Frustrating spins 1/2 on an 11-site fragment of the face-centred cubic lattice

All 11 sites have spin s = 1/2. H = Σ J Sᵢ·Sⱼ over 20 bonds:
J = 1 on 1–8, 2–8, 3–8, 4–10, 5–10, 6–10, 7–8, 8–9, 9–10, 10–11
J = x on 1–2, 1–7, 2–3, 2–7, 3–9, 4–5, 4–9, 5–6, 5–11, 6–11
As x rises from 0, bound the first point x* at which the ground state's total spin changes.

Bounds are rounded outwards (lower ones down, upper ones up), and the intercepts and slopes of the states' lines are rounded up. Percentages come from the printed bounds.

Write H = A + xB. For x ≤ 0, Lieb–Mattis applies to the sublattices {1…7,9,11} and {8,10}, of spins 9×1/2 = 9/2 and 2×1/2 = 1, so S = 7/2. Let E be the lowest energy with S = 7/2, and F that of the other 5 sectors. Certified diagonalization (<0.1 s) gives, at x = 0:
S | multiplets | energy ≥ | slope ⟨B⟩ ≤
1/2 | 132 | −3.143 | 2.061
3/2 | 165 | −3.259 | 2.204
5/2 | 110 | −3.370 | 2.342
7/2 | 44 | −3.478 | 2.478
9/2 | 10 | −0.619 | 2.469
11/2 | 1 | 2.499 | 2.501

Split B into solvable pieces, with S(…) summing spins:
  0.5 S(1,2,7)² ≥ 0.5×(1/2)×(3/2) = 0.375; likewise S(5,6,11)²
  S₃·S(2,9) ≥ −(1/2)×(1 + 1) = −1; likewise S₄·S(5,9)
Subtract the squares' s(s+1) terms, 3×0.75 = 2.25. So B ≥ 2×0.375 − 2×1 − 2.25 = −3.5. By Weyl, F ≥ −3.37 − 3.5x while E's state at x = 0 gives E ≤ −3.477 + 2.478x, so x* ≥ 0.107/5.978 ≥ 0.0178.

E and F are concave, so they lie above their chords and below their states' lines ⟨A⟩ + x⟨B⟩. The spin holds while one of E's lines is under F's chords, and has changed once one of F's lines is under E's chords. A coarse scan first finds the spin changed at x = 0.5, so start there.
x = 0.5: E ≥ −2.241 with line −3.474 + 2.47x, and F ≥ −3.302 (S = 3/2) with line −2.445 − 1.712x.
  −3.477 + 2.478x minus F's chord is −0.107 at 0 and 1.064 at 0.5, so x* ≥ 0.5×0.107/1.171 ≥ 0.045.
  −2.445 − 1.712x minus E's chord is 1.033 at 0 and −1.06 at 0.5, so x* ≤ 0.5×1.033/2.093 ≤ 0.25.
x = 0.1: E ≥ −3.23 with line −3.477 + 2.477x, and F ≥ −3.138 (S = 5/2) with line −3.367 + 2.304x.
  [0, 0.1] is safe: at worst, at 0.1, −3.229 < −3.138.
  −3.477 + 2.477x minus F's chord is −0.0913 at 0.1 and 1.0635 at 0.5, so x* ≥ 0.1 + 0.4×0.0913/1.1548 ≥ 0.13.
x = 0.3: E ≥ −2.735 with line −3.476 + 2.474x, and F ≥ −2.962 (S = 3/2) with line −2.457 − 1.68x.
  −3.477 + 2.477x minus F's chord is −0.0913 at 0.1 and 0.2281 at 0.3, so x* ≥ 0.1 + 0.2×0.0913/0.3194 ≥ 0.157.
  −2.457 − 1.68x minus E's chord is 0.605 at 0.1 and −0.226 at 0.3, so x* ≤ 0.1 + 0.2×0.605/0.831 ≤ 0.246.
x = 0.2: E ≥ −2.982 with line −3.476 + 2.475x, and F ≥ −2.917 (S = 5/2) with line −3.277 + 1.805x.
  [0.1, 0.2] is safe: at worst, at 0.2, −2.981 < −2.917.
  −3.477 + 2.477x minus F's chord is −0.0646 at 0.2 and 0.2281 at 0.3, so x* ≥ 0.2 + 0.1×0.0646/0.2927 ≥ 0.222.
x = 0.26: E ≥ −2.8336 with line −3.4766 + 2.4738x, and F ≥ −2.895 (S = 3/2) with line −2.4673 − 1.6449x.
  −3.4766 + 2.4738x minus F's chord is −0.06484 at 0.2 and 0.061588 at 0.26, so x* ≥ 0.2 + 0.06×0.06484/0.126428 ≥ 0.230.
x = 0.24: E ≥ −2.883 with line −3.4767 + 2.4741x, and F ≥ −2.8735 (S = 5/2) with line −3.0147 + 0.5889x.
  [0.2, 0.24] is safe: at worst, at 0.24, −2.882 < −2.874.
  −3.4767 + 2.4741x minus F's chord is −0.009416 at 0.24 and 0.061566 at 0.26, so x* ≥ 0.24 + 0.02×0.009416/0.070982 ≥ 0.2426.
  −2.4673 − 1.6449x minus E's chord is 0.020924 at 0.24 and −0.061374 at 0.26, so x* ≤ 0.24 + 0.02×0.020924/0.082298 ≤ 0.2451.
x = 0.246: E ≥ −2.8682 with line −3.4767 + 2.474x, and F ≥ −2.8722 (S = 3/2) with line −2.4761 − 1.6098x.
  −3.4767 + 2.474x minus F's chord is −0.00944 at 0.24 and 0.004104 at 0.246, so x* ≥ 0.24 + 0.006×0.00944/0.013544 ≥ 0.2441.

So 0.2441 ≤ x* ≤ 0.2451. The width is 0.41% of the lower end, and Weyl's bound reached 7.3% of that end. To first order in x, S = 5/2 would cross at (−3.37 + 3.478)/(2.478 − 2.342) ≈ 0.794. Classical spins start to cant near 0.240. Further diagonalization finds a ground state with S = 3/2 at x = 0.246 and 0.5; S = 1/2 at x = 1, 1.5, 2, 3, 5 and 10.